The saturation field of the spin-½ Heisenberg J₁–J₃ chain

Each site n ∈ ℤ has a spin Sₙ of length ½ (ħ = 1), and

H = H₀ − h Sᶻ_total, with H₀ = Σₙ [−Sₙ·Sₙ₊₁ + 0.75 Sₙ·Sₙ₊₃].

Bracket h_sat, the least h at which the polarized state is a ground state.

Bounds are rounded outwards (lower ones down, upper ones up), but values after ≈ are rounded to the nearest. Excesses come from the printed numbers, and the one after “up to” is rounded up.

The polarized state has ⟨H₀⟩ = −1/4 + 0.75 × 1/4 = −0.0625 per site. A magnon (one spin lowered by a step) of momentum k costs h + T(k), with T(k) = 0.25 − cos k + 0.75 cos 3k.

With u = cos k, h + T = h + 3u³ − 3.25u + 0.25. This is h at k = 0 and h + 0.5 at k = π. Over all k, the largest root in h occurs at k ≈ 0.295π. Below it a magnon lowers the energy, so h_sat ≥ h₁ = (−9 + 13√13)/36 ≈ 1.05200.

For each spin let ν = ½ − Sᶻ and β = S⁺. Then, summing the quadratic form over sites, H = const + β†(h + T)β + V, with

V = Σₙ [−νₙνₙ₊₁ + 0.75 νₙνₙ₊₃].

Magnons attract through νₙνₙ₊₁, so h₁ might not suffice.

N magnons that change H₀ by E prove h_sat ≥ −E/N. Each row below limits the span from the first magnon to the last, in sites, which cramps the larger N.

N | greatest span | states | momentum | mean span | h_sat ≥ | above h₁?
2 | 48 | 48 | 0.59π | 18.6 | 1.0438 | no
3 | 24 | 276 | 0.91π | 10.9 | 1.0144 | no
4 | 16 | 560 | 0.75π | 10.1 | 0.9654 | no
5 | 12 | 495 | 0.43π | 9.1 | 0.8621 | no
6 | 12 | 792 | 0 | 9.8 | 0.8405 | no

From above, H is the sum of the translates of

K = −(1/3) (S₁·S₂ + S₂·S₃ + S₃·S₄) + (3/4) S₁·S₄ − h[(1/4) (Sᶻ₁ + Sᶻ₂ + Sᶻ₃ + Sᶻ₄)],

whose polarized state lies below all its states with 1, 2, 3 and 4 magnons beyond h ≈ 2.434, 1.217, 0.811 and 0.000, so h_sat ≤ 2.434. Longer runs of sites, and added terms that cancel between translates, give these upper bounds:

cluster | equal shares | best terms added | excess over 1.0520 | time
S₁…S₄ | 2.434 | 1.171 | 11% | 0.05 s
S₁…S₅ | 1.594 | 1.142 | 8.6% | 0.06 s
S₁…S₆ | 1.226 | 1.139 | 8.3% | 0.08 s
S₁…S₇ | 1.334 | 1.066 | 1.3% | 0.2 s
S₁…S₈ | 1.370 | 1.066 | 1.3% | 2 s

So 1.0520 ≤ h_sat ≤ 1.066, which leaves open an excess of up to 1.4% over h₁. The upper bound comes from the row S₁…S₇, by a separate certificate that is not printed.

With coupling g on Sₙ·Sₙ₊₃:

g | h₁ | reached at | best upper bound on S₁…S₇
0.375 | (−45 + 17√17)/72 ≈ 0.3485 | k ≈ 0.259π | 0.3799
1.125 | 1.7854 | k ≈ 0.307π | 1.7854
1.5 | (9 + 11√11)/18 ≈ 2.5268 | k ≈ 0.314π | 2.5269
2.25 | 4.0181 | k ≈ 0.320π | 4.0181
3 | (18 + 10√10)/9 ≈ 5.5136 | k ≈ 0.323π | 5.5137